Bosons with three-body repulsion on the diamond lattice at fixed chemical potential: moment bootstrap

Each site of the infinite diamond lattice holds any number of bosons, n = b†b. A site has 4 neighbours.
H = −Σ_⟨ij⟩ (b_i†b_j + h.c.) + 3 Σ n_i(n_i − 1) + Σ n_i(n_i − 1)(n_i − 2) − 3 Σ n_i.
Bound e, the lowest energy per site over all particle numbers.

Bounds and proved ranges are rounded outwards (lower ends down, upper ends up). Gaps come from the rounded bounds.

For a first lower bound, dropping (b_i − b_j)†(b_i − b_j) ≥ 0 from every bond leaves 3n(n − 1) + n(n − 1)(n − 2) − 7n on each site. For n = 0, 1, 2, … this convex function starts 0, −7, −8, 3, 32, so e ≥ −8.

Trial states give the upper bounds −5.218 from a mean-field product with ⟨n⟩ = 1.30 and |⟨b⟩| = 1.02; −5.263 from a product of clusters of 4 sites.

The bootstrap works with the moments of a large periodic lattice's ground state, which stays a ground state when averaged over the space group, complex conjugation and the global phase. Let 1 be a neighbour of site 0, and average over the choices. Then
e = −3⟨n⟩ + 3⟨b†²b²⟩ + ⟨b†³b³⟩ − 4⟨b₀†b₁⟩.
Minimizing this under constraints that the ground state obeys gives a lower bound. For any operators O, the matrix ⟨O†O′⟩ is positive (positivity), and ⟨[H, O]⟩ = 0 (stationarity). As no O can lower the energy, the matrix G(O, O′) = ½⟨O†[H, O′] + O′†[H, O]⟩ is positive too (stability). For example,
G(b, b) = 3⟨n⟩ − 6⟨b†²b²⟩ − 3⟨b†³b³⟩ + 4⟨b₀†b₁⟩
G(b†, b†) = −3 + 9⟨n⟩ + 15⟨b†²b²⟩ + 3⟨b†³b³⟩ − 4⟨b₀†b₁⟩
G(n, n) = 4⟨b₀†b₁⟩
G(b², b²) = −18⟨b†³b³⟩ − 6⟨b†⁴b⁴⟩ + 8⟨b₀†²b₀b₁⟩
G(b†b², b†b²) = −3⟨b†²b²⟩ − 27⟨b†³b³⟩ − 21⟨b†⁴b⁴⟩ − 3⟨b†⁵b⁵⟩ + 8⟨b₀†²b₀b₁⟩ + 4⟨b₀†³b₀²b₁⟩
G(b†², b†²) = 108⟨n⟩ + 180⟨b†²b²⟩ + 66⟨b†³b³⟩ + 6⟨b†⁴b⁴⟩ − 16⟨b₀†b₁⟩ − 8⟨b₀†²b₀b₁⟩
G(b, b†b²) = −3⟨b†²b²⟩ − 12⟨b†³b³⟩ − 3⟨b†⁴b⁴⟩ + 4⟨b₀†²b₀b₁⟩

The first rung is positivity for the operators 1, b₀², b₀³, and b, b† and n on site 0 and its 4 neighbours. Later rungs add stationarity and stability, which grow with the moments in use, and these groups of operators with their adjoints (not counting any that the first rung has):
hops (8 operators): b_i†b_j, n_j on bonds at site 0
far (24 operators): b within two steps
two-step (36 operators): b_i†b_k for two-step paths that contain site 0
cubics (42 operators): b_i, n_i b_i, n_i b_j, b_i†b_j² on the hops' bonds
pairs (17 operators): b_i², b_i b_j there
quartics (25 operators): b_i†²b_i², b_i†²b_i b_j, n_i n_j there
integers: ⟨O†(n₀ − m)(n₀ − m − 1)O′⟩ is positive, for m = 0…3 and O of degree 2 or less
Each dual certificate is checked in interval arithmetic. Its residual is controlled by a priori bounds ⟨b†ᵏbᵏ⟩ ≤ 2.2, 2.6, 2.3, 2.8, … for k = 1, 2, …, which follow from G(bᵏ, bᵏ) ≥ 0.

Each row keeps the earlier constraints. Where there was a choice, the first column shows the gap that each candidate would leave, and the best was taken. Gaps to −5.263 are relative to the size of the best trial state's hopping energy, which is 4.16.
gap if added | added | moments | largest matrix | e ≥ | gap | seconds (other candidates excluded)
– | first rung | 7 | 6 | −8.334 | 74% | 0.03
– | stationarity and stability | 13 | 6 | −8.334 | 74% | 0.03
hops 27%, far 74%, two-step 41%, cubics 16%, pairs 74%, quartics 67%, integers 66% | cubics | 36 | 26 | −5.915 | 16% | 0.05
hops 12%, far 14%, two-step 12%, pairs 16%, quartics 13%, integers 16% | two-step | 59 | 42 | −5.746 | 12% | 0.09
hops 10%, far 9.7%, pairs 11%, quartics 10%, integers 11% | far | 82 | 42 | −5.668 | 9.7% | 0.1
hops 8.5%, pairs 9.5%, quartics 8.8%, integers 9.4% | hops | 91 | 50 | −5.616 | 8.5% | 0.1
pairs 8.5%, quartics 7.9%, integers 7.4% | integers | 108 | 50 | −5.572 | 7.4% | 0.4
pairs 7.4%, quartics 6.8% | quartics | 171 | 75 | −5.545 | 6.8% | 0.5
– | pairs | 175 | 75 | −5.542 | 6.7% | 0.5
The last rung has 9 stationarity equations. Its gap is 8.9% without two-step, 8.1% without cubics, 7.9% without far, 7.7% without hops, 7.7% without integers, 7.4% without stability, 7.4% without quartics, 6.8% without pairs and still 6.7% without stationarity.

Some optimal moments of the first and last rungs follow. They are uncertified, and quantities at an optimum use their unrounded values. Extremizing a moment on the last rung, with the energy held below the best trial state's, proves a range for it. A dash marks a first-rung moment that isn't in e.
moment | first rung | last rung | proved range
⟨n⟩ | 1.67 | 1.34 | 1.08 to 1.52
⟨b†²b²⟩ | 1.11 | 0.88 | 0.47 to 1.21
⟨b₀†b₁⟩ | 1.67 | 1.08 | 0.85 to 1.20
⟨n₀n₁⟩ | – | 1.71 | 1.09 to 2.23
⟨b†³b³⟩ | 0.00 | 0.16 | 0.03 to 0.43
The density is strictly between 1 and 2, which excludes a Mott insulator of integer filling. In all, −5.542 ≤ e ≤ −5.263. Fitted to the last rung's moments, the operator A ≈ b₀ + 0.67n₀b₀ − 0.55 Σ_j b_j + 0.14n₀ Σ_j b_j − 0.034 Σ_j n_j b_j has ⟨A†A⟩ = 0.0035 before rounding, against 1.3 for its first term alone, so its square is a nearly tight constraint.

With stationarity, stability, cubics, two-step and far added, at other chemical potentials:
coefficient of Σ n | e ≥ | trial state's e | ⟨n⟩
0 | −2.20 | −1.95 | 0.64 to 1.18
−3/2 | −3.78 | −3.45 | 0.85 to 1.42
−9/2 | −7.84 | −7.35 | 1.19 to 1.80
−6 | −10.24 | −9.70 | 1.34 to 1.96